Sharing the kinetic energy among the terms of the potential −4/√r + 0.25√r + r^(3/2) in two dimensions

In the continuum in two dimensions, H = −∇² + V(r) (ħ = 1, mass ½), with V(r) = −4/√r + 0.25√r + r^(3/2). Bound the lowest level E for |m| = 1, |m| = 2 and |m| = 4 by splitting H into three one-term problems. Errors, in brackets, are relative to the kinetic energy.

Bounds are rounded outwards (lower ones down, upper ones up), and the scaled levels ε are rounded down. Errors come from the printed numbers.

Give each term a share x of T = −∇². The lowest level of a sum is at least the sum of the lowest levels, which by scaling are 4^(4/3) ε/x^(1/3) for −4/√r, 0.25^(4/5) x^(1/5) ε for 0.25√r and x^(3/7) ε for r^(3/2). Each ε is the level for coefficients of unit size. It depends on λ, where the centrifugal term is (λ² − ¼)/r². Validated node counts bound ε from below. The best shares make ⟨T⟩ equal in the pieces' own ground states. Next, λ²/r² can have its own shares y, so that a piece's kinetic part is proportional to x(−d²/dr² − 1/(4r²)) + yλ²/r², and its own λ is λ√(y/x). The best y make the pieces agree on ⟨1/r²⟩ too. Moments are uncertified, as is a piece's slack, which is its energy in the true state minus its lowest level. Errors are measured from the middle of the true level's interval.

For |m| = 1, λ = 1, and the true level has 0.171781 < E < 0.171782, ⟨T⟩ ≈ 2.16 and ⟨1/r²⟩ ≈ 1.20. With ε = −0.34284, 2.08626 and 3.49335, equal shares give −3.140 + 0.552 + 2.182, or E ≥ −0.41 (27%), and ⟨T⟩ ≈ 3.14, 0.331 and 2.80. Shares 0.441, 0.032 and 0.527 give −2.8600 + 0.3457 + 2.6547, or E ≥ 0.140 (1.5%), with ⟨T⟩ ≈ 2.16, 2.16 and 2.16, and ⟨1/r²⟩ ≈ 1.33, 1.20 and 1.11. With both kinds of share:
term | x | y | own λ | ε | level | ⟨1/r²⟩ | share of slack
−4/√r | 0.33 | 0.5258 | 1.2623 | −0.310247 | −2.85069 | 1.21 | 66%
0.25√r | 0.033 | 0.0312 | 0.97234 | 2.07344 | 0.34574 | 1.21 | under 1%
r^(3/2) | 0.637 | 0.443 | 0.83393 | 3.23602 | 2.66729 | 1.21 | 34%
This sums to E ≥ 0.1623 (0.44%), so y removes 70% of the error. The radial function r exp(−½(r/b)²) has ⟨H⟩ ≈ 2/b² − 3.67625/√b + 0.283251√b + 1.60836b^(3/2). At b = 0.965 that is 2.1477 − 3.7423 + 0.2782 + 1.5247, so E ≤ 0.209 (1.7%). The radial function r exp(−½(r/b)^1.6) has ⟨H⟩ ≈ 1.227319/b² − 3.293004/√b + 0.318627√b + 2.334956b^(3/2). At b = 0.753 that is 2.164549 − 3.794851 + 0.276490 + 1.525707, so E ≤ 0.17190 (0.0055%).

For |m| = 2, λ = 2, and the true level has 2.2686802 < E < 2.2686803, ⟨T⟩ ≈ 2.68 and ⟨1/r²⟩ ≈ 0.471. With ε = −0.248875, 2.48857 and 4.98674, equal shares give −2.279 + 0.659 + 3.114, or E ≥ 1.49 (29%), and ⟨T⟩ ≈ 2.28, 0.395 and 4.00. Shares 0.295, 0.0305 and 0.6745 give −2.3739 + 0.4085 + 4.2123, or E ≥ 2.246 (0.85%), with ⟨T⟩ ≈ 2.68, 2.68 and 2.68, and ⟨1/r²⟩ ≈ 0.512, 0.478 and 0.455. With both kinds of share:
term | x | y | own λ | ε | level | ⟨1/r²⟩
−4/√r | 0.18 | 0.341 | 2.7528 | −0.210289 | −2.36486 | 0.472
0.25√r | 0.029 | 0.0313 | 2.0778 | 2.51599 | 0.40883 | 0.471
r^(3/2) | 0.791 | 0.6277 | 1.7816 | 4.66769 | 4.22147 | 0.471
This sums to E ≥ 2.2654 (0.12%), so y removes 86% of the error. The radial function r² exp(−½(r/b)^1.7) has ⟨H⟩ ≈ 2.0009337/b² − 2.9259456/√b + 0.3515969√b + 2.9999711b^(3/2). At b = 0.865 that is 2.6742406 − 3.1459962 + 0.3270040 + 2.4134663, so E ≤ 2.268715 (0.0013%).

For |m| = 4, λ = 4, and the true level has 5.635313 < E < 5.635314, ⟨T⟩ ≈ 3.78 and ⟨1/r²⟩ ≈ 0.193. With ε = −0.170467, 3.08742 and 7.78024, equal shares give −1.561 + 0.818 + 4.859, or E ≥ 4.11 (40%), and ⟨T⟩ ≈ 1.56, 0.491 and 6.25. Shares 0.172, 0.026 and 0.802 give −1.9463 + 0.4908 + 7.0782, or E ≥ 5.622 (0.35%), with ⟨T⟩ ≈ 3.77, 3.78 and 3.78, and ⟨1/r²⟩ ≈ 0.204, 0.197 and 0.191. With both kinds of share:
term | x | y | own λ | ε | level | ⟨1/r²⟩
−4/√r | 0.091 | 0.189 | 5.7646 | −0.137374 | −1.939266 | 0.193
0.25√r | 0.022 | 0.0269 | 4.4231 | 3.19359 | 0.491039 | 0.193
r^(3/2) | 0.887 | 0.7841 | 3.7608 | 7.45617 | 7.082676 | 0.194
This sums to E ≥ 5.63444 (0.023%), so y removes 93% of the error. The radial function r⁴ exp(−½(r/b)^1.8) has ⟨H⟩ ≈ 3.6871972/b² − 2.56885/√b + 0.39525√b + 4.123725b^(3/2). At b = 0.988 that is 3.777309 − 2.584403 + 0.392871 + 4.049721, so E ≤ 5.63550 (0.0049%).